Three different atoms in a one-dimensional trap

Atoms A, B and C of masses 1, 3 and 3 move on a continuous line, each in a harmonic trap with ħ = ω = 1. Pairs repel by gδ(x − x′), with g(AB) = 1, g(AC) = 2 and g(BC) = 1. E is the lowest level of odd parity of the internal motion, without the centre of mass's ½.

Bounds are rounded outwards (lower ones down, upper ones up). Gaps come from the printed numbers.

In mass-scaled coordinates this is a plane oscillator, where a pair of reduced mass μ makes a δ line of strength γ = g√μ: 1√(3/4) = 0.86603 for AB, 2√(3/4) = 1.7321 for AC and 1√(3/2) = 1.2247 for BC. Each ordering fills a wedge of angle φ, with cos²φ = (3/4) × (3/4)/1² = 9/16 (41.410°) for BAC, cos²φ = (3/4) × (3/2)/3² = 1/8 (69.295°) for ABC and cos²φ = (3/4) × (3/2)/3² = 1/8 (69.295°) for ACB. Free levels are 2, 2, 4, 4, 4, 4, 6, 6, …, and hard cores on all three pairs give 1 + 180°/69.295° in ABC, so 2 ≤ E ≤ 3.598.

In the free states with (1, 0) and (0, 1) quanta along and across AB, √π V = 0.86603 × [[1, 0], [0, 0]] + 1.7321 × [[9/16, 0.4961], [0.4961, 7/16]] + 1.2247 × [[1/8, −0.3307], [−0.3307, 7/8]] ≈ [[1.993, 0.454], [0.454, 1.829]], with eigenvalues 1.450 and 2.372, so first order estimates 2 + 1.450/√π = 2.818.

Weinstein weakens each line by letting it act on only n Hermite modes. With G their free resolvent, each negative eigenvalue of 1/γ + G(ε) is a level lifted above ε. Take ε = 2.58 and the mode x exp(−x²/2), which leaves 1.08 for the motion across. On one line G = Γ(−0.29)/2Γ(0.21) = −0.5072. Between lines whose directions differ by θ, √π G = Σⱼ C(2j, j) 4⁻ʲ cos²ʲ⁻¹θ (cos²θ − 2j sin²θ)/(2j + 2 − ε):
AB and AC, θ = 41.410°: √(9/16) × [−1/0.58 − (5/32)/1.42 − (513/2048)/3.42 − 0.204/5.42 − 0.143/7.42 + …], so the whole series gives G = −0.8401
AB and BC, θ = 69.295°: √(1/8) × [−1/0.58 − (13/16)/1.42 − (81/512)/3.42 − (205/8192)/5.42 − 0.00367/7.42 + …], so G = −0.4683
AC and BC, θ = 180° − 69.295°: −√(1/8) × [−1/0.58 − (13/16)/1.42 − (81/512)/3.42 − (205/8192)/5.42 − 0.00367/7.42 + …], so G = 0.4683.
On AB, AC and BC, 1/γ + G = [[1.1547 − 0.5072, −0.8401, −0.4683], [−0.8401, 0.5774 − 0.5072, 0.4683], [−0.4683, 0.4683, 0.8165 − 0.5072]], with eigenvalues −0.549, −0.0079 and 1.58. Of two free levels under 2.58, none can stay, so E ≥ 2.58. At 2.63, [[0.734, −0.785, −0.445], [−0.785, 0.156, 0.445], [−0.445, 0.445, 0.395]] lifts one of two, too few.

Rayleigh–Ritz with polynomials in each wedge's polar coordinates gives upper bounds. Gaps are relative to the shift from 2, about 0.586.
n | trial functions | lower | upper | gap | time
1 | 6 | 2.583 | 2.661 | 13% | 0.11 s
2 | 18 | 2.5855 | 2.5867 | 0.20% | 80 ms
4 | 60 | 2.585818 | 2.585867 | 0.0084% | 0.12 s
8 | 126 | 2.5858568 | 2.5858644 | 0.0013% | 0.17 s
16 | 270 | 2.5858630 | 2.5858644 | 0.00024% | 0.32 s
32 | 432 | 2.58586412 | 2.58586435 | 3.9×10⁻⁵% | 0.94 s
So 2.58586412 ≤ E ≤ 2.58586435. Eight modes give 2.296 without AB (whose trial ⟨V⟩ is 0.119), 2.240 without AC (whose trial ⟨V⟩ is 0.004) and 2.103 without BC (whose trial ⟨V⟩ is 0.285).

The same methods enclose the other low levels of this symmetry.
level | free | bounds (lower at n = 8) | all cores hard
second | 2 | [2.860349, 2.860374] | 1 + 180°/69.295° ≈ 3.598 in ACB
third | 4 | [4.198940, 4.198944] | 1 + 180°/41.410° ≈ 5.347 in BAC
fourth | 4 | [4.514313, 4.514335] | 3 + 180°/69.295° ≈ 5.598 in ABC
fifth | 4 | [4.786407, 4.786481] | 3 + 180°/69.295° ≈ 5.598 in ACB
sixth | 4 | [4.841543, 4.841548] | 1 + 360°/69.295° ≈ 6.195 in ABC

Scaling all couplings:
g(AB), g(AC), g(BC) | lower at n = 16 | upper
0.1, 0.2, 0.1 | 2.0789161 | 2.0789162
0.5, 1, 0.5 | 2.3436620 | 2.3436624
2, 4, 2 | 2.8883861 | 2.8883903
10, 20, 10 | 3.407451 | 3.407465